Making a bootstrap see the offset charge of a loop of three Josephson junctions

Superconducting islands 1 and 2 and the ground, 0, are joined by the junctions 1–0, 1–2 (area 0.75, flux phase π) and 2–0. A junction of the default area, 1, has capacitance C and Josephson energy 2, in units of e²/2C. A further capacitance 2C joins each of 1–0 and 2–0. H = 4(n − g)ᵀc⁻¹(n − g) + V, where c is the capacitance matrix in units of C, nⱼ = −i ∂/∂φⱼ counts Cooper pairs, with no cut-off, the offset charges are g = (0.25, 0), and
  V = −2 cos φ₁ − 2 cos φ₂ + 1.5 cos(φ₁ − φ₂).
Bound the ground energy E₀.

Bounds, including those on ε and the shift, are rounded outwards (lower ones down, upper ones up). Gaps and percentages come from the printed numbers.

Here c = [3.75, −0.75; −0.75, 3.75], so the charging energy at g = 0 is (10n₁² + 4n₁n₂ + 10n₂²)/9. With the offsets it is (80n₁² + 32n₁n₂ + 80n₂² − 40n₁ − 8n₂ + 5)/72. With uⱼ = exp(iφⱼ), n − g has the same commutators as n, so squares alone can't prove more than the ground energy at g = 0. But charges are integers, which makes each of these products P nonnegative:
  n₁(n₁ − 1), n₂(n₂ − 1), (n₁ + n₂)(n₁ + n₂ − 1), (n₁ − n₂)(n₁ − n₂ − 1)

The bound that ignores the offset is min ε, where ε is the local energy of any exp F at g = 0. Take
  F = 0.7 cos φ₁ + 0.7 cos φ₂ − 0.4 cos(φ₁ − φ₂)
  ∂₁F = −0.7 sin φ₁ + 0.4 sin(φ₁ − φ₂)
  ∂₂F = −0.7 sin φ₂ − 0.4 sin(φ₁ − φ₂)
  ε = (−618 − 876 cos φ₁ − 876 cos φ₂ + 245 cos 2φ₁ + 98 cos(φ₁ + φ₂) + 612 cos(φ₁ − φ₂) + 245 cos 2φ₂ − 224 cos(2φ₁ − φ₂) − 224 cos(φ₁ − 2φ₂) + 128 cos(2φ₁ − 2φ₂))/900
A sum of squares proves ε ≥ −1.75, so E₀ ≥ −1.75. On the charge states (−1, 0), (0, −1), (0, 0), (0, 1), (1, 0),
  H = [125/72, 0.75, −1, 0, 0; 0.75, 31/24, −1, 0, 0; −1, −1, 5/72, −1, −1; 0, 0, −1, 77/72, 0.75; 0, 0, −1, 0.75, 0.625],
and the vector (0.26, 0.32, 1, 0.3, 0.42) gives E₀ ≤ −1.22.

Level L imposes ⟨O†O⟩ ≥ 0 on products of up to L of V's exponentials, or up to L − 1 and one charge, and ⟨O†PO⟩ ≥ 0 on products of up to L − 1. The duals are checked exactly. The gap is the distance to the best upper bound, relative to the shift E₀(g) − E₀(0) ≈ 0.0237.

L | free moments | lower bound without P | with P | gap | seconds
1 | 20 | −1.776 | −1.776 | 13 | 0.03
2 | 98 | −1.51504 | −1.49487 | 1.1 | 0.4
3 | 248 | −1.4954 | −1.4717 | 0.11 | 11

A trial state with all |nⱼ| ≤ 15 gives E₀ ≤ −1.4691. At g = 0, the last bound without P and a similar trial state put E₀(0) in [−1.4954, −1.4928], so the shift lies in [0.0211, 0.0263]. At level 2 the heaviest term with P is about 0.34 O†PO, with P = n₁(n₁ − 1) and O ≈ 1 − 0.2u₁ + 0.2u₂ − 0.3u₁⁻¹ + 0.1u₁u₂⁻¹ + 0.1u₁⁻¹u₂, rounded to tenths and without any smaller terms.

kept at level 2 (selected cases) | lower bound | part of the full gain
no P | −1.51504 | 0%
only ⟨P⟩ ≥ 0 | −1.51504 | 0%
only single islands' P | −1.49487 | 100%
only P = n₁(n₁ − 1) | −1.49487 | 100%
only P = n₂(n₂ − 1) | −1.51504 | 0%
only P = (n₁ + n₂)(n₁ + n₂ − 1) | −1.51477 | 1.3%
everything | −1.49487 | 100%

The last optimum without P has ⟨n⟩ = g, and its least ⟨P⟩ is ⟨n₁(n₁ − 1)⟩ = 0.039, so ⟨P⟩ ≥ 0 by itself doesn't exclude it.

As the first offset varies:

g₁ | E₀, from level 2 and a trial state
0 | [−1.516, −1.492]
0.1 | [−1.514, −1.488]
0.2 | [−1.504, −1.476]
0.3 | [−1.486, −1.461]
0.4 | [−1.469, −1.446]